Building Bazley's bound for ¹Σ⁺, ³Σ⁺ and ³Π in LiHe₂⁵⁺ (line, R = 2 bohr)

Two electrons move in the continuum around fixed nuclei: Li, He(1) and He(2) lie on a line in that order, with spacing R, where R = 2. In atomic units Ĥ = h₁ + h₂ + 1/r₁₂, with h = −∇²/2 − 3/r_Li − 2/r_He(1) − 2/r_He(2). Energies omit the nuclear repulsion, 4/2 + 6/2 + 6/4 = 6.5. The point group is C∞v, of whose rotations about the z axis only multiples of 45° are used to sort the states. In each of the sectors ¹Σ⁺ (totally symmetric), ³Σ⁺ and ³Π (transforming like x), the levels are E₀ ≤ E₁ ≤ …, with each multiplet counted once. Which configurations carry the lower bound on E₀?

Bounds are rounded outwards (lower ones down, upper ones up). Gaps and percentages come from the printed numbers.

The states of h below −1.25 are counted by the eigenvalues above 1 of its Birman–Schwinger kernel. Expanding that in 1950 Sturmians, with a bound on the rest, shows that eigenvalue number 25 is at most 0.975, so there are only 24: 10×σ + 5×π + 2×δ. Gaussian orbitals |i⟩ approximate those, and 3×σ + 2×π more, marked °, allow for correlation. Bounds on their residuals prove h ≥ Σ eᵢ|i⟩⟨i| − 1.25(1 − P), where P projects on all 31. These are the main ones used below, with their radius about the centre of charge, their mean inverse distance from each kind of centre (which shows where they sit) and their e:

orbital | √⟨r²⟩ | ⟨1/r_Li⟩ | ⟨1/r_He(1)⟩ | ⟨1/r_He(2)⟩ | e
1σ | 1.77 | 2.97 | 0.52 | 0.25 | −6.016
2σ | 0.977 | 0.54 | 1.96 | 0.55 | −4.498
3σ | 2.26 | 0.30 | 0.63 | 1.92 | −3.730
1π | 1.85 | 0.66 | 0.63 | 0.34 | −2.672
4σ | 1.7 | 0.84 | 0.85 | 0.47 | −2.586
5σ | 2.6 | 0.69 | 0.47 | 0.30 | −2.262
2π | 2.2 | 0.54 | 0.55 | 0.46 | −2.220
6σ | 2.6 | 0.50 | 0.61 | 0.49 | −2.045
3π | 2.8 | 0.40 | 0.48 | 0.51 | −1.720
4π | 3.3 | 0.38 | 0.37 | 0.28 | −1.503
8σ | 3.3 | 0.45 | 0.45 | 0.35 | −1.404
5π | 3.9 | 0.34 | 0.34 | 0.29 | −1.295
11σ° | 2.6 | 1.38 | 0.73 | 0.68 | −0.959
7π° | 2.5 | 1.08 | 0.60 | 0.28 | −0.666
12σ° | 2.4 | 1.71 | 1.10 | 0.48 | −0.504
13σ° | 2.8 | 1.00 | 0.56 | 0.61 | −0.277

Without repulsion a configuration has its bare energy, the sum of its e. A state with an electron outside P is only known to lie above −6.016 − 1.25 = −7.266, a ceiling on every bound from these orbitals. Bazley's projection restores part of the repulsion: by Cauchy–Schwarz, 1/r₁₂ is at least the operator that is (Q r₁₂ Q)⁻¹ on a set Q of configurations and 0 elsewhere, so that replacement lowers every level. A bound is set either by an eigenvalue of the matrix inside Q or by something left outside. Q starts from the lowest configuration. Each later step adds the lowest one outside if that holds the bound down, and otherwise the one that gains most at that step. The first few give a certificate: with their bare energies D on a diagonal and a rounded matrix M ≥ Q r₁₂ Q, completing squares in D + M⁻¹ − x leaves as many negative ones as there are eigenvalues below x. That is done with the exact M⁻¹ and shown rounded, without terms under 0.0005, and rounding M and x can leave it a little below the table's row for the same configurations. The conclusions use each table's last row, and not these short certificates.

¹Σ⁺ has 13·14/2 (σ⊗σ) + 7·8/2 (π⊗π) + 2·3/2 (δ⊗δ) = 122 configurations. From above, 256 correlated Gaussians give −10.3861, which leaves 1.6459 to recover from bare (1σ)².

added to Q | its bare energy | bound set by | E₀ ≥ | recovered
(1σ)² | −6.016 − 6.016 = −12.032 | Q's matrix | −10.688 | 81.7%
1σ 5σ | −6.016 − 2.262 = −8.278 | Q's matrix | −10.671 | 82.7%
1σ 12σ° | −6.016 − 0.504 = −6.520 | Q's matrix | −10.660 | 83.4%
1σ 11σ° | −6.016 − 0.959 = −6.975 | Q's matrix | −10.642 | 84.5%
1σ 6σ | −6.016 − 2.045 = −8.061 | Q's matrix | −10.622 | 85.7%
1σ 4σ | −6.016 − 2.586 = −8.602 | Q's matrix | −10.610 | 86.4%
1σ 8σ | −6.016 − 1.404 = −7.420 | Q's matrix | −10.593 | 87.4%
all 122 |  | Q's matrix | −10.524 | 91.6%

For the first three, with x = −10.663:

rows of M | rows of M⁻¹, to four decimals | diagonal of D + M⁻¹ − x
0.745  −0.150  −0.116 | 1.3752  0.1037  0.0775 | 0.0062
−0.150  2.090  −0.135 | 0.1037  0.4882  0.0348 | 2.8732
−0.116  −0.135  2.239 | 0.0775  0.0348  0.4527 | 4.5957

The quadratic form is about 4.596(v₃ + 0.017v₁ + 0.008v₂)² + 2.873(v₂ + 0.036v₁)² + 0.0012v₁². Outside Q nothing is below 1σ 2σ at −10.514, so E₀ ≥ −10.663, against the table's −10.660.

³Σ⁺ has 13·12/2 (σ⊗σ) + 7·6/2 (π⊗π) + 2·1/2 (δ⊗δ) = 100 configurations. From above, 256 correlated Gaussians give −10.0232, which leaves 0.4908 to recover from bare 1σ 2σ.

added to Q | its bare energy | bound set by | E₀ ≥ | recovered
1σ 2σ | −6.016 − 4.498 = −10.514 | Q's matrix | −10.057 | 93.1%
1σ 3σ | −6.016 − 3.730 = −9.746 | Q's matrix | −10.051 | 94.3%
1σ 4σ | −6.016 − 2.586 = −8.602 | Q's matrix | −10.046 | 95.4%
2σ 4σ | −4.498 − 2.586 = −7.084 | Q's matrix | −10.043 | 96.0%
2σ 5σ | −4.498 − 2.262 = −6.760 | Q's matrix | −10.041 | 96.4%
2σ 13σ° | −4.498 − 0.277 = −4.775 | Q's matrix | −10.040 | 96.6%
1σ 6σ | −6.016 − 2.045 = −8.061 | Q's matrix | −10.039 | 96.8%
all 100 |  | Q's matrix | −10.031 | 98.4%

For the first three, with x = −10.047:

rows of M | rows of M⁻¹, to four decimals | diagonal of D + M⁻¹ − x
2.187  −0.458  −0.213 | 0.4778  0.0661  0.0685 | 0.0108
−0.458  3.767  −0.441 | 0.0661  0.2820  0.0725 | 0.5830
−0.213  −0.441  1.910 | 0.0685  0.0725  0.5479 | 1.9929

The quadratic form is about 1.993(v₃ + 0.034v₁ + 0.036v₂)² + 0.580(v₂ + 0.110v₁)² + 0.0014v₁². Outside Q nothing is below 1σ 5σ at −8.278, so E₀ ≥ −10.047, against the table's −10.046.

³Π has 13·7 (σ⊗π) + 7·2 (π⊗δ) = 105 configurations. From above, 256 correlated Gaussians give −8.1565, which leaves 0.5315 to recover from bare 1σ 1π.

added to Q | its bare energy | bound set by | E₀ ≥ | recovered
1σ 1π | −6.016 − 2.672 = −8.688 | 1σ 2π | −8.236 | 85.0%
1σ 2π | −6.016 − 2.220 = −8.236 | Q's matrix | −8.187 | 94.3%
1σ 4π | −6.016 − 1.503 = −7.519 | Q's matrix | −8.182 | 95.2%
1σ 7π° | −6.016 − 0.666 = −6.682 | Q's matrix | −8.178 | 96.0%
1π 5σ | −2.672 − 2.262 = −4.934 | Q's matrix | −8.176 | 96.3%
1σ 3π | −6.016 − 1.720 = −7.736 | Q's matrix | −8.175 | 96.5%
1σ 5π | −6.016 − 1.295 = −7.311 | Q's matrix | −8.174 | 96.7%
all 105 |  | Q's matrix | −8.165 | 98.4%

For the first three, with x = −8.182:

rows of M | rows of M⁻¹, to four decimals | diagonal of D + M⁻¹ − x
1.973  −0.589  −0.331 | 0.5538  0.1243  0.0588 | 0.0478
−0.589  2.676  −0.111 | 0.1243  0.4021  0.0256 | 0.3481
−0.331  −0.111  3.350 | 0.0588  0.0256  0.3052 | 0.9682

The quadratic form is about 0.968(v₃ + 0.061v₁ + 0.026v₂)² + 0.347(v₂ + 0.353v₁)² + 0.0009v₁². Outside Q nothing is below 1σ 3π at −7.736, so E₀ ≥ −8.182.

Taking out of the full Q every configuration with an orbital of one symmetry lowers the bounds by:

orbitals | ¹Σ⁺ | ³Σ⁺ | ³Π
σ | 1.508 (to bare (1σ)²) | 0.483 (to bare 1σ 2σ) | 0.523 (to bare 1σ 1π)
π | 0.030 | 0.001 | 0.523 (to bare 1σ 1π)
δ | under 0.001 | under 0.001 | 0.001

The full bounds took 39 s. In the vector that attains each (uncertified), the slack comes from the projected repulsion and from replacing h by e. Those two parts reach from the unrounded bound up to that vector's own true energy, and so need not add up to the gap to the Gaussians' upper bound. That gap is also given relative to the ionization energy (the ion's ground energy, from a separate trial function, less this level's upper bound: −6.015 + 10.386 = 4.371 for ¹Σ⁺, −6.015 + 10.023 = 4.008 for ³Σ⁺, −6.015 + 8.156 = 2.141 for ³Π).

sector | leading weights | true − projected repulsion | ⟨h₁ + h₂⟩ − bare | gap
¹Σ⁺ | (1σ)² 0.929, 1σ 2σ 0.058, 1σ 5σ 0.0036 | 1.5254 − 1.3665 = 0.1589 | 0.0102 | 0.1379 (3.2%)
³Σ⁺ | 1σ 2σ 0.983, 1σ 3σ 0.014, 1σ 4σ 0.0011 | 0.4716 − 0.4677 = 0.0039 | 0.0039 | 0.0078 (0.19%)
³Π | 1σ 1π 0.864, 1σ 2π 0.128, 1σ 4π 0.0038 | 0.4629 − 0.4563 = 0.0066 | 0.0032 | 0.0085 (0.40%)